Effective mass along ∇x from the ground state's density, in a simple cubic lattice with space group Pn3̄m

In the infinite continuum, H = −∇² + (∇²√ρ)/√ρ has ground state √ρ, where

ρ = 1 + 0.06 C₁ + 0.2 C₂
C₁ = cos(x + y) − cos(x − y) + cyclic
C₂ = sin 2x sin 2y cos z + cyclic

For small k along ∇x the lowest band is φ|k|². Bound φ = m/m*, which is also a mean-field condensate's superfluid fraction at this density. “+ cyclic” adds the two images, under x → y → z → x, of all the terms before it in its sum.

Bounds are rounded outwards (lower ones down, upper ones up). Percentages come from the printed numbers.

For periodic u, the state √ρ exp(iκ(x + u)) has energy κ²J, where J = ⟨ρ|∇(x + u)|²⟩ is a mean over the cell. The best u is exact to order κ², so φ = min J. Subdividing the cell proves 0.39 ≤ ρ ≤ 1.32, so φ ≥ 0.39. By Cauchy–Schwarz, any conserved current also gives a lower bound. A uniform one gives φ ≥ 1/⟨1/ρ⟩ ≥ 0.96, and straight streamlines (Leggett) the mean of each line's harmonic mean, φ ≥ 0.97. At fixed x, ρ averages to 1, so no u(x) improves on φ ≤ 1.

Any u has a residual r = ∇·ρ∇(x + u), and correcting it would lower J by exactly ⟨r (−∇·ρ∇)⁻¹ r⟩. Replacing ρ there by its extremes puts the minimum between J − R/0.39 and J − R/1.32, where R = ⟨r (−∇²)⁻¹ r⟩. These 32 waves are needed, with −∇²f = tf:

wave | t | mean square
f₁ = cos x sin y + cos x sin z | 2 | 1/2
f₂ = cos 2x sin 2y cos z + cos 2x cos y sin 2z | 9 | 1/4
f₃ = sin x sin 2y sin 2z | 9 | 1/8
f₄ = sin x cos y cos z | 3 | 1/8
f₅ = sin 2x | 4 | 1/2
f₆ = sin 2y cos z + cos y sin 2z | 5 | 1/2
f₇ = sin 2x sin y sin z | 6 | 1/8
f₈ = cos x cos 2y sin z + cos x sin y cos 2z | 6 | 1/4
f₉ = sin 2x cos 2y + sin 2x cos 2z | 8 | 1/2
f₁₀ = cos 3x sin y + cos 3x sin z | 10 | 1/2
f₁₁ = cos x sin 3y + cos x sin 3z | 10 | 1/2
f₁₂ = sin 3x cos y cos z | 11 | 1/8
f₁₃ = sin x cos 3y cos z + sin x cos y cos 3z | 11 | 1/4
f₁₄ = cos 3y sin 2z + sin 2y cos 3z | 13 | 1/2
f₁₅ = sin 4x | 16 | 1/2
f₁₆ = sin 3x sin 2y sin 2z | 17 | 1/8
f₁₇ = cos 2x cos 3y sin 2z + cos 2x sin 2y cos 3z | 17 | 1/4
f₁₈ = sin 4x sin y sin z | 18 | 1/8
f₁₉ = cos 3x sin 3y + cos 3x sin 3z | 18 | 1/2
f₂₀ = cos x cos 4y sin z + cos x sin y cos 4z | 18 | 1/4
f₂₁ = sin 3x cos 3y cos z + sin 3x cos y cos 3z | 19 | 1/4
f₂₂ = sin x cos 3y cos 3z | 19 | 1/8
f₂₃ = sin 4x cos 2y + sin 4x cos 2z | 20 | 1/2
f₂₄ = sin 2x cos 4y + sin 2x cos 4z | 20 | 1/2
f₂₅ = sin 4x sin 3y sin z + sin 4x sin y sin 3z | 26 | 1/4
f₂₆ = cos 3x cos 4y sin z + cos 3x sin y cos 4z | 26 | 1/4
f₂₇ = cos x cos 4y sin 3z + cos x sin 3y cos 4z | 26 | 1/4
f₂₈ = sin 4x cos 4y + sin 4x cos 4z | 32 | 1/2
f₂₉ = sin 4x sin 3y sin 3z | 34 | 1/8
f₃₀ = cos 3x cos 4y sin 3z + cos 3x sin 3y cos 4z | 34 | 1/4
f₃₁ = sin 4x cos 4y cos 2z + sin 4x cos 2y cos 4z | 36 | 1/4
f₃₂ = sin 2x cos 4y cos 4z | 36 | 1/8

∇x·∇C₁ = −2 f₁ and ∇x·∇C₂ = 2 f₂ − f₃. So u = 0 has r = −0.12 f₁ + 0.4 f₂ − 0.2 f₃ and R = 0.12²×(1/2)/2 + 0.4²×(1/4)/9 + 0.2²×(1/8)/9 ≈ 0.008600, giving 0.9779 ≤ φ ≤ 0.9935. Next vary u in f₁, f₂ and f₃.

−∇·(C₁∇f₁) = −f₁ − 2 f₅ − 6 f₇ + 3 f₈ + 2 f₉
−∇·(C₂∇f₁) = (1/4) f₂ + (1/2) f₃ − f₄ − (1/4) f₆ + f₁₂ − (1/2) f₁₃ − (3/4) f₁₄ + (5/2) f₁₆ − (5/4) f₁₇ − (3/2) f₂₁
−∇·(C₁∇f₂) = −4 f₂ + 8 f₃ + 5 f₄ − 9 f₁₂ − (9/2) f₁₃ − 12 f₁₆ + 6 f₁₇ + (13/2) f₂₁
−∇·(C₂∇f₂) = (1/8) f₁ + (5/8) f₁₀ + (5/8) f₁₁ + 2 f₁₅ + (9/4) f₁₈ + (9/8) f₁₉ − (9/8) f₂₀ + (5/4) f₂₃ + (13/4) f₂₅ − (13/8) f₂₆ − (13/8) f₂₇ − 2 f₂₈ + (17/4) f₂₉ − (17/8) f₃₀ − (9/4) f₃₁
−∇·(C₁∇f₃) = 4 f₂ − (5/2) f₄ − 3 f₆ + (9/2) f₁₃ + 5 f₁₄ − 6 f₁₇ − (13/2) f₂₂
−∇·(C₂∇f₃) = (1/8) f₁ + (1/4) f₅ − (5/8) f₁₀ + (5/8) f₁₁ − (9/8) f₁₉ − (9/8) f₂₀ − (5/4) f₂₄ + (13/8) f₂₆ − (13/8) f₂₇ + (17/8) f₃₀ + (9/4) f₃₂

With coefficients c₁, c₂ and c₃, J = 1 + 0.12 c₁ − 0.2 c₂ + 0.05 c₃ + 0.97 c₁² + 0.025 c₁c₂ + 0.025 c₁c₃ + 2.19 c₂² + 0.12 c₂c₃ + 1.125 c₃². Near its minimum, u = −0.062 f₁ + 0.047 f₂ − 0.024 f₃ has J ≈ 0.991003 and
r = −0.000295 f₁ − 0.00286 f₂ − 0.00036 f₃ − 0.0301 f₄ − 0.00624 f₅ − 0.00742 f₆ − 0.02232 f₇ + 0.01116 f₈ + 0.00744 f₉ − 0.008875 f₁₀ − 0.002875 f₁₁ + 0.03778 f₁₂ + 0.01297 f₁₃ − 0.0021 f₁₄ − 0.0188 f₁₅ + 0.06484 f₁₆ − 0.04106 f₁₇ − 0.02115 f₁₈ − 0.015975 f₁₉ + 0.005175 f₂₀ − 0.03693 f₂₁ − 0.00936 f₂₂ − 0.01175 f₂₃ − 0.006 f₂₄ − 0.03055 f₂₅ + 0.023075 f₂₆ + 0.007475 f₂₇ + 0.0188 f₂₈ − 0.03995 f₂₉ + 0.030175 f₃₀ + 0.02115 f₃₁ + 0.0108 f₃₂.
Then R ≈ 0.000228 (its largest parts being 17% from f₄, 14% from f₁₆ and 11% from f₁₇), so 0.99041 ≤ φ ≤ 0.99084. The best u has the symmetry of ∇x·∇ρ, and all such waves up to a cutoff give:

symmetrized waves in u | J ≤ | φ ≥ | φ ≤ | width/(1 − φ) | time
9 with t ≤ 9 | 0.99094 | 0.99050 | 0.99081 | 3.3% | 5 ms
22 with t ≤ 17 | 0.99083 | 0.99060 | 0.99077 | 1.8% | 0.9 ms
49 with t ≤ 29 | 0.990761 | 0.990685 | 0.990739 | 0.58% | 1 ms
109 with t ≤ 51 | 0.9907264 | 0.9907241 | 0.9907258 | 0.018% | 7 ms
245 with t ≤ 89 | 0.99072532 | 0.99072521 | 0.99072529 | 0.00086% | 14 ms

So 1.00936153 ≤ m*/m ≤ 1.00936162. Second order in ρ − 1 gives 1 − 0.008600, which is provably too high, by about 7.3% of 1 − φ.

Changing the modulation gives:

ρ | second order | certified φ
1 + 0.03 C₁ + 0.1 C₂ | 0.99785 | [0.99778, 0.99779]
1 − 0.03 C₁ − 0.1 C₂ | 0.99785 | [0.99788, 0.99789]
1 + 0.2 C₂ | 0.99500 | [0.99493, 0.99494]
1 + 0.06 C₁ | 0.99640 | [0.99625, 0.99626]